Lowest level of an octomino with repulsive, free and hard walls

· A · · ·
B C D E F
· G H · ·

In the union of these 8 unit squares, a particle has the energy ∫|∇ψ|² + ∮αψ², so that ∂ψ/∂n + αψ = 0 on the boundary. Here α = ∞ (hard, ψ = 0) along the bottom of B and the left of A; α = 0 (free, or Neumann) along the right of H and the top of DEF; and α = 5 on every other wall. Bound the lowest eigenvalue λ, in the continuum. How does λ respond to a change of one wall?

Bounds are rounded outwards (lower ones down, upper ones up). Gaps come from the printed bounds.

Along a straight run of squares, the energy per unit probability is at least the lowest level of an interval with the same length and end coefficients.

direction | runs | length | α at the ends | level ≥
along x | A | 1 | 5, ∞ | 7.041
along x | BCDEF | 5 | 5, 5 | 0.338
along x | GH | 2 | 0, 5 | 0.510
along y | ACG | 3 | 5, 5 | 0.856
along y | B | 1 | 5, ∞ | 7.041
along y | DH | 2 | 0, 5 | 0.510
along y | E, F | 1 | 0, 5 | 1.726

No square's two runs are cheaper than D's, so slicing gives λ ≥ 0.848.

From above, try a piecewise bilinear ψ with these corner values:

 ·  0 −1  ·  ·  ·
 0  0  6 20 14  2
 0  0 11  9  3  1
 ·  1  2  3  ·  ·

Summed over A to H, ∫|∇ψ|² = (160 + 0 + 496 + 526 + 942 + 610 + 412 + 348)/6 = 1747/3 and ∫ψ² = (124 + 0 + 892 + 4960 + 5232 + 1180 + 622 + 1578)/36 = 3647/9. The integral of ψ² is 196/3 where α = 5. So λ ≤ 8181/3647 ≤ 2.244.

Hersch's method gives each shared edge its own number p, and adds p∫ψ² over that edge to the energy on one side and −p∫ψ² on the other, which changes nothing in total. Each square then separates into intervals with these Robin coefficients at their ends (α at walls), and λ is at least the lowest square's level. The table gives each interval's two coefficients and its ground state, with rounded constants and coordinates measured within the square, and adds up the exact levels, each rounded down.

square | x ends: ground state | y ends: ground state | level ≥
A | (∞, 5): sin(2.65x) | (−2.35, 5): sinh(2.33(1−y) + 0.51) | 7.041 − 5.448 = 1.593
B | (5, −2.35): sinh(2.33x + 0.51) | (∞, 5): sin(2.65y) | −5.448 + 7.041 = 1.593
C | (2.35, −0.88): sinh(0.636x + 0.28) | (0.54, 2.35): sin(1.40(1−y) + 0.54) | −0.405 + 1.962 = 1.557
D | (0.88, 0.57): cos(1.13x − 0.66) | (0.31, 0): cos(0.530(1−y)) | 1.275 + 0.280 = 1.555
E | (−0.57, 0.9): sinh(0.406(1−x) + 0.49) | (5, 0): cos(1.31(1−y)) | −0.166 + 1.726 = 1.560
F | (−0.9, 5): sinh(0.412(1−x) + 0.083) | (5, 0): cos(1.31(1−y)) | −0.171 + 1.726 = 1.555
G | (5, −0.45): sin(0.938x + 0.19) | (5, −0.54): sin(0.829y + 0.16) | 0.879 + 0.687 = 1.566
H | (0.45, 0): cos(0.624(1−x)) | (5, −0.31): sin(1.08y + 0.21) | 0.389 + 1.163 = 1.552

Hence λ ≥ 1.552, set by H. Subdividing tightens this. Each row below uses the optimal p on its grid for the lower bound, and Rayleigh–Ritz with piecewise biquadratic functions for the upper one. Graded parts grow as 1:3:5:… from both ends.

parts per side | numbers p | functions | lower | upper | gap/upper | time
1 | 8 | 43 | 1.557 | 1.781 | 13% | 7 ms
2 equal | 48 | 151 | 1.603 | 1.737 | 7.7% | 10 ms
4 graded | 224 | 559 | 1.664 | 1.708 | 2.6% | 30 ms
8 graded | 960 | 2143 | 1.686 | 1.701 | 0.88% | 80 ms
16 graded | 3968 | 8383 | 1.6944 | 1.6993 | 0.29% | 0.3 s

With a single wall changed, the same two methods give these enclosures of λ, for seven of the twelve walls.

wall | α | lower | upper
bottom of B | ∞ → 0 | 1.639 | 1.646
right of H | 0 → ∞ | 2.069 | 2.093
top of DEF | 0 → ∞ | 2.881 | 2.903
left of A | ∞ → 0 | 1.636 | 1.644
right of A | 5 → 0 | 1.583 | 1.590
left of B | 5 → 0 | 1.691 | 1.699
left of G | 5 → 0 | 1.619 | 1.635